Ground-state bootstrap of a Kerr oscillator with two- and four-photon driving

A bosonic mode a has, with no cut-off on the number of quanta,
  H = a†²a² + a†a − 3(a†² + a²) + 0.25(a†⁴ + a⁴).
Bound its lowest eigenvalue E₀ on both sides.

Bounds, including derived ones, are rounded outwards (lower ones down, upper ones up). Widths and growth factors come from the printed numbers, and keep two significant digits.

Means are taken in a ground state, averaged over a → −a and complex conjugation, so they are real. The equation of motion is
  [a, H] = a†³ + 2a†a² − 6a† + a
For y(m, n) = ⟨a†ᵐaⁿ⟩, stationarity is the recursion
  −n y(m + 3, n − 1) + 2(m − n) y(m + 1, n + 1) + m y(m − 1, n + 3) − 1.5n(n − 1) y(m + 2, n − 2) + 6n y(m + 1, n − 1) + (m − n)(m + n) y(m, n) − 6m y(m − 1, n + 1) + 1.5m(m − 1) y(m − 2, n + 2) − n(n − 2)(n − 1) y(m + 1, n − 3) + 3n(n − 1) y(m, n − 2) − 3m(m − 1) y(m − 2, n) + m(m − 2)(m − 1) y(m − 3, n + 1) − 0.25n(n − 3)(n − 2)(n − 1) y(m, n − 4) + 0.25m(m − 3)(m − 2)(m − 1) y(m − 4, n) = 0
Some of its first cases, as ⟨[O, H]⟩ = 0, are
  O = a²: 6⟨a†a³⟩ + 7⟨a²⟩ − 12⟨a†a⟩ − 6 = 0
  O = a†a³: −⟨a⁶⟩ + 7⟨a†²a⁴⟩ + 6⟨a⁴⟩ + 17⟨a†a³⟩ − 18⟨a†²a²⟩ + 6⟨a²⟩ − 18⟨a†a⟩ = 0
  O = a⁴: 8⟨a†a⁵⟩ + 4⟨a†³a³⟩ + 16⟨a⁴⟩ − 24⟨a†a³⟩ + 18⟨a†²a²⟩ − 36⟨a²⟩ + 24⟨a†a⟩ + 6 = 0
  O = a†a⁵: −⟨a⁸⟩ + 8⟨a†²a⁶⟩ + 5⟨a†⁴a⁴⟩ + 6⟨a⁶⟩ + 24⟨a†a⁵⟩ − 30⟨a†²a⁴⟩ + 30⟨a†³a³⟩ − 60⟨a†a³⟩ + 60⟨a†²a²⟩ + 30⟨a†a⟩ = 0
No operator lowers the ground energy, so ⟨O†[H, O]⟩ ≥ 0:
  O = a: −⟨a⁴⟩ − 2⟨a†²a²⟩ + 6⟨a²⟩ − ⟨a†a⟩ ≥ 0
  O = a†: ⟨a⁴⟩ + 2⟨a†²a²⟩ − 6⟨a²⟩ + 5⟨a†a⟩ + 1 ≥ 0
  O = a†a: −4⟨a⁴⟩ + 12⟨a²⟩ ≥ 0
  O = a²: −2⟨a†a⁵⟩ − 4⟨a†³a³⟩ − 3⟨a⁴⟩ + 12⟨a†a³⟩ − 4⟨a†²a²⟩ + 6⟨a²⟩ ≥ 0
  O = a†²: 2⟨a†a⁵⟩ + 4⟨a†³a³⟩ + 7⟨a⁴⟩ − 12⟨a†a³⟩ + 28⟨a†²a²⟩ − 30⟨a²⟩ + 40⟨a†a⟩ + 8 ≥ 0

For a short certificate, H equals −5.1 + Σ v†Gv, where the positive pivots of G's Gaussian elimination show that it is a sum of squares:
  v = (a², a†², 1), G = [0.9325, 0.25, −2.09; 0.25, 0.0675, −0.56; −2.09, −0.56, 4.699], pivots ≈ 0.93, 4.8×10⁻⁴, 0.014
    v†Gv = 0.25(a†⁴ + a⁴) + a†²a² − 2.65(a†² + a²) + 0.27a†a + 4.834
  v = (a, a†), G = [0.464, −0.35; −0.35, 0.266], pivots ≈ 0.46, 0.0020
    v†Gv = −0.35(a†² + a²) + 0.73a†a + 0.266
So E₀ ≥ −5.1.

By themselves, squares O†O with O above degree 2 add nothing, since their leading terms can't cancel. They count in the rows that impose both ⟨O†O⟩ ≥ 0 and ⟨O†[H, O]⟩ ≥ 0. The table has the least and greatest ⟨H⟩ that the constraints allow, for all O up to a degree, from exactly checked semidefinite duals. The width between them is relative to 0.500, the best upper bound's gain over the best coherent state, whose energy is about −4.167.

constraints | free moments | lower | upper | width | seconds
squares only | 5 | −5.075 | none | — | 0.01
both, degree 2 | 6 | −5.075 | −2.188 | 5.8 | 0.03
both, degree 3 | 8 | −4.720 | −4.433 | 0.57 | 0.04
both, degree 4 | 10 | −4.6697 | −4.609 | 0.12 | 0.05
both, degree 5 | 12 | −4.6672176 | −4.637 | 0.060 | 0.08
both, degree 6 | 14 | −4.667216324 | −4.667199 | 3.5×10⁻⁵ | 0.1
both, degree 7 | 16 | −4.667216324 | −4.667216323 | 2.0×10⁻⁹ | 0.3

A trial state with 70 oscillator states gives E₀ ≤ −4.667216323. With constraints left out at degree 6, and a looser tolerance that alone can cost up to 6×10⁻⁹, each bound's distance from the opposite end of the best interval, [−4.667216324, −4.667216323], grows by the factor in brackets:

restriction | lower | upper
O above degree 2 only annihilates | −4.891 (×2.2×10⁸) | −3.826 (×49000)
O above degree 2 has at most one creation operator | −4.806 (×1.4×10⁸) | −4.415 (×15000)
⟨O†[H, O]⟩ ≥ 0 only to degree 5, stationarity kept | −4.667216328 (×5.0) | −4.667199 (×1.0)
⟨O†O⟩ only to degree 5 | −4.667216332 (×9.0) | −4.647 (×1200)

With ⟨H⟩ at most the trial state's energy, the constraints bound other means, beside uncertified values.

mean of | certified at degree 6 | an optimum with squares only
a†a | [1.76156, 1.76158] | 1.33
a†²a² | [3.37567, 3.37568] | 3.68
a†² + a² | [3.41460, 3.41461] | 3.53

The best coherent state, rounded to a = 1.3, gives E₀ ≤ −4.165. On the Fock states |0⟩, |2⟩, |4⟩, |6⟩, |8⟩,
  H = [0, −3√2, 0.5√6, 0, 0; −3√2, 4, −6√3, 1.5√10, 0; 0.5√6, −6√3, 16, −3√30, √105; 0, 1.5√10, −3√30, 36, −6√14; 0, 0, √105, −6√14, 64],
and the vector (0.78, 1, 0.54, 0.07, −0.06) gives E₀ ≤ −4.606. The ratio ⟨a†²a²⟩/⟨a†a⟩² is in [1.0878, 1.0879], so the quanta are bunched.